LiHe⁴⁺ at a bond length of 0.6: from a local energy fitted at a few configurations to a proof

An electron moves around two fixed nuclei on the z axis: A, of charge 3, at z = −0.3, and B, of charge 2, at z = 0.3. Its distances are a from A and b from B. E is the ground-state energy. In atomic units, without the constant Coulomb energy between A and B,
  H = −∇²/2 + V, with V = −3/a − 2/b.
A large variational calculation gives E ≈ −8.03604 (computed), and the continuum starts at 0. The task is to prove a lower bound without a basis set.

Use the prolate spheroidal coordinates λ = 5(a + b)/3 and μ = 5(a − b)/3, and let p = λ² − μ², so that λ ≥ 1, −1 ≤ μ ≤ 1 and V = 10μ/(3p) − 50λ/(3p). The lowest state is unique and has no nodes, so it is a function of λ and μ. With Δ = ∇²,
  |∇λ|² = 100(λ² − 1)/(9p), |∇μ|² = 100(1 − μ²)/(9p), ∇λ·∇μ = 0, Δλ = 200λ/(9p), Δμ = −200μ/(9p).

The local energy of φ = exp(−S) is
  W = Hφ/φ = V + ΔS/2 − |∇S|²/2.
For any state ψ of this form, integration by parts gives ⟨ψ|H − W|ψ⟩ = ∫|∇ψ − ψ∇φ/φ|²/2 ≥ 0, so E ≥ inf W (Barta's inequality). Here S must be finite inside the region. It may have cusps, but no kink across a surface, which would add a delta function to W. It is easy to choose the coefficients that maximize the lowest W on a sample of configurations, but that proves nothing, since the optimum tends to push W down wherever it is not sampled. So minimize W numerically to find a counterexample, a simple configuration where W is lower, add it to the sample, and optimize again. The coefficients are rounded one at a time, optimizing the rest again. Rounding can lower W a little. The final bound is a round number just below inf W, and its gap to E comes from the printed numbers. Where W can diverge, the constraint is that its leading coefficient is not negative. Limits are for ε → 0⁺.

Take S = αλ + βμ + γ/(4 − μ) + δ/(2 − μ), for which
  W = −50α²(λ² − 1)/(9p) + 50(2α − 3)λ/(9p) + 10(3 − 10β)μ/(9p) − 100δμ/(9p(2 − μ)²) + 100δ(1 − μ²)/(9p(2 − μ)³) − 100γμ/(9p(4 − μ)²) + 100γ(1 − μ²)/(9p(4 − μ)³) − 50(1 − μ²)(β + δ/(2 − μ)² + γ/(4 − μ)²)²/(9p).
The last two terms of S were picked by scanning about 40 simple ones, with constants sized from the variational wave function. That scan already optimized S over all configurations, and proved E ≥ −8.226 with
  S = 1.1λ + 1.47μ − 20.1/(4 − μ) + 0.63/(2 − μ).
Here the coefficients are found again from a sample, and the known optimum's gap to E sets how finely to round, and when to stop.

Begin with a sample of typical configurations, drawn at random from the variational wave function and moved to the nearest points of a coarse grid:
  λ = 4, μ = −1 (on the axis, 0.90 from A): W = −50α²/9 + 80α/27 + 20β/27 + 4γ/135 + 20δ/243 − 14/3
  λ = 1.2, μ = 0 (in the midplane): W ≈ −13.889 + 9.2593α + 0.12056γ + 0.96451δ − (1.3029α)² − (1.9642β + 0.12276γ + 0.49105δ)²
  λ = 3, μ = −0.5 (0.75 from A): W ≈ −5.9048 + 3.8095α + 0.63492β + 0.041805γ + 0.16254δ − (2.2537α)² − (0.69007β + 0.034077γ + 0.11041δ)²
  λ = 2, μ = −0.5 (0.45 from A): W ≈ −9.3333 + 5.9259α + 1.4815β + 0.097546γ + 0.37926δ − (2.1082α)² − (1.0541β + 0.052054γ + 0.16865δ)²
  λ = 2, μ = −1 (on the axis, 0.30 from A): W = −50α²/9 + 200α/27 + 100β/27 + 4γ/27 + 100δ/243 − 110/9
  λ = 3, μ = 0.5 (0.75 from B): W ≈ −5.5238 + 3.8095α − 0.63492β − 0.029617γ − (2.2537α)² − (0.69007β + 0.056332γ + 0.3067δ)²
The last was added because the fit to the others gave huge coefficients.

Round 1. The best coefficients for the sample are about δ = 18, γ = −105, β = 2.98 and α = 0.69, and the lowest W in it is then −6.867. That is above the computed E, so W must be lower somewhere else.
A counterexample is λ = 1, μ = 1 − ε (at B), where
  εW → 50α/9 − 50β/9 − 50γ/81 − 50δ/9 − 20/3.
With these coefficients that is −55, so W → −∞. Add it to the sample.

Round 2. The best coefficients for the sample are about δ = 0.022, γ = −12.2, β = 1.24 and α = 1.11, and the lowest W in it is then −8.052.
A counterexample is λ = 1, μ = 0.95 (between A and B, 0.015 from B), where
  W ≈ −138.5 + 114α − 108.3β − 11.25γ − 88.6δ − (2.357β + 0.2534γ + 2.138δ)².
With these coefficients that is −10.97. Add it to the sample.

Round 3. The best coefficients for the sample are about δ = 0.14, γ = −14, β = 1.29 and α = 1.1055, and the lowest W in it is then −8.062.
A counterexample is λ = 1, μ = 0.8 (between A and B, 0.060 from B), where
  W ≈ −38.889 + 30.864α − 24.691β − 2.0722γ − 10.717δ − (2.357β + 0.23018γ + 1.6368δ)².
With these coefficients that is −9.11. Add it to the sample.

Round 4. The best coefficients for the sample are about δ = 0.41, γ = −17, β = 1.37 and α = 1.099, and the lowest W in it is then −8.067.
A counterexample is λ = 1.2, μ = 1 (on the axis, 0.060 from B), where
  W = −50α²/9 + 1000α/33 − 2500β/99 − 2500γ/891 − 2500δ/99 − 1250/33.
With these coefficients that is −8.536. Add it to the sample.

Round 5. The best coefficients for the sample are about δ = 0.33, γ = −16.3, β = 1.35 and α = 1.099, and the lowest W in it is then −8.071.
A counterexample is λ = 1.2, μ = 0.7 (0.15 from B), where
  W ≈ −18.5965 + 14.0351α − 8.18713β − 0.585821γ − 2.12943δ − (1.60409α)² − (1.72698β + 0.158584γ + 1.02188δ)².
With these coefficients that is −8.493. Add it to the sample.

Round 6. The best coefficients for the sample are about δ = 0.53, γ = −18.7, β = 1.42 and α = 1.099, and the lowest W in it is then −8.084.
A counterexample is λ = 1.5, μ = 1 (on the axis, 0.15 from B), where
  W = −50α²/9 + 40α/3 − 80β/9 − 80γ/81 − 80δ/9 − 52/3.
With these coefficients that is −8.254. Add it to the sample.

Round 7. The best coefficients for the sample are about δ = 0.49, γ = −18.5, β = 1.416 and α = 1.099, and the lowest W in it is then −8.086.
A counterexample is λ = 1.4, μ = 0.5 (0.27 from B), where
  W ≈ −12.671 + 9.0968α − 3.2489β − 0.15155γ − (1.766α)² − (1.561β + 0.12743γ + 0.69377δ)².
With these coefficients that is −8.274. Add it to the sample.

Round 8. The best coefficients for the sample are about δ = 0.7, γ = −21, β = 1.48 and α = 1.093, and the lowest W in it is then −8.106.
A counterexample is λ = 1.3, μ = −1 (on the axis, 0.090 from A), where
  W ≈ −36.232 + 20.934α + 16.103β + 0.64412γ + 1.7892δ − (2.357α)².
With these coefficients that is −8.430. Add it to the sample.

Round 9. The best coefficients for the sample are about δ = 0.72, γ = −21.32, β = 1.506 and α = 1.1, and the lowest W in it is then −8.127.
A counterexample is λ = 1.4, μ = −0.7 (0.21 from A), where
  W ≈ −17.46 + 10.582α + 5.291β + 0.27665γ + 0.92164δ − (1.9048α)² − (1.3883β + 0.062848γ + 0.19044δ)².
With these coefficients that is −8.265. Add it to the sample.

Round 10. The best coefficients for the sample are about δ = 0.6, γ = −19.7, β = 1.454 and α = 1.118, and the lowest W in it is then −8.174.
A counterexample is λ = 1.7, μ = 0.3 (0.42 from B), where
  W ≈ −9.7619 + 6.746α − 1.1905β − 0.015668γ + 0.32308δ − (1.9365α)² − (1.3437β + 0.098153γ + 0.46495δ)².
With these coefficients that is −8.225. Add it to the sample.

Round 11. The best coefficients for the sample are about δ = 0.59, γ = −19.4, β = 1.431 and α = 1.115, and the lowest W in it is then −8.201.
A counterexample is λ = 1.5, μ = −1 (on the axis, 0.15 from A), where
  W = −50α²/9 + 40α/3 + 80β/9 + 16γ/45 + 80δ/81 − 68/3.
With these coefficients that is −8.302. Add it to the sample.

Round 12. The best coefficients for the sample are about δ = 0.6, γ = −19.7, β = 1.454 and α = 1.105, and the lowest W in it is then −8.204.
A counterexample is λ = 1.5, μ = −0.8 (0.21 from A), where
  W ≈ −17.18 + 10.35α + 5.521β + 0.2621γ + 0.8174δ − (2.077α)² − (1.115β + 0.04837γ + 0.1422δ)².
With these coefficients that is −8.224. Add it to the sample.

Round 13. The best coefficients for the sample are about δ = 0.64, γ = −20.3, β = 1.482 and α = 1.1, and the lowest W in it is then −8.211.
A counterexample is λ = 1.5, μ = 0.3 (0.36 from B), where
  W ≈ −11.111 + 7.716α − 1.5432β − 0.020311γ + 0.41881δ − (1.793α)² − (1.5299β + 0.11175γ + 0.52937δ)².
With these coefficients that is −8.234. Add it to the sample.

Round 14. The best coefficients for the sample are about δ = 0.75, γ = −21.7, β = 1.53 and α = 1.11, and the lowest W in it is then −8.217.
A counterexample is λ = 1.6, μ = −0.6 (0.30 from A), where
  W ≈ −13.03 + 8.081α + 3.03β + 0.1764γ + 0.6322δ − (1.985α)² − (1.271β + 0.06008γ + 0.1881δ)².
With these coefficients that is −8.244. Add it to the sample.

Round 15. The best coefficients for the sample are about δ = 0.63, γ = −20.1, β = 1.47 and α = 1.11, and the lowest W in it is then −8.217.
No configuration is much lower now. With S = 1.11λ + 1.47μ − 20.1/(4 − μ) + 0.63/(2 − μ), the inequality W ≥ −8.23, with its denominators cleared, was verified rigorously for all configurations by Bernstein subdivision. That proves E ≥ −8.23, which leaves a gap of 0.19 to the computed E. This bound is worse than the −8.226 that the scan had already proved. Without rounding, the lowest W in the sample could reach −8.215 (computed). So no coefficients can give more than about that, and the rest of the gap needs more terms.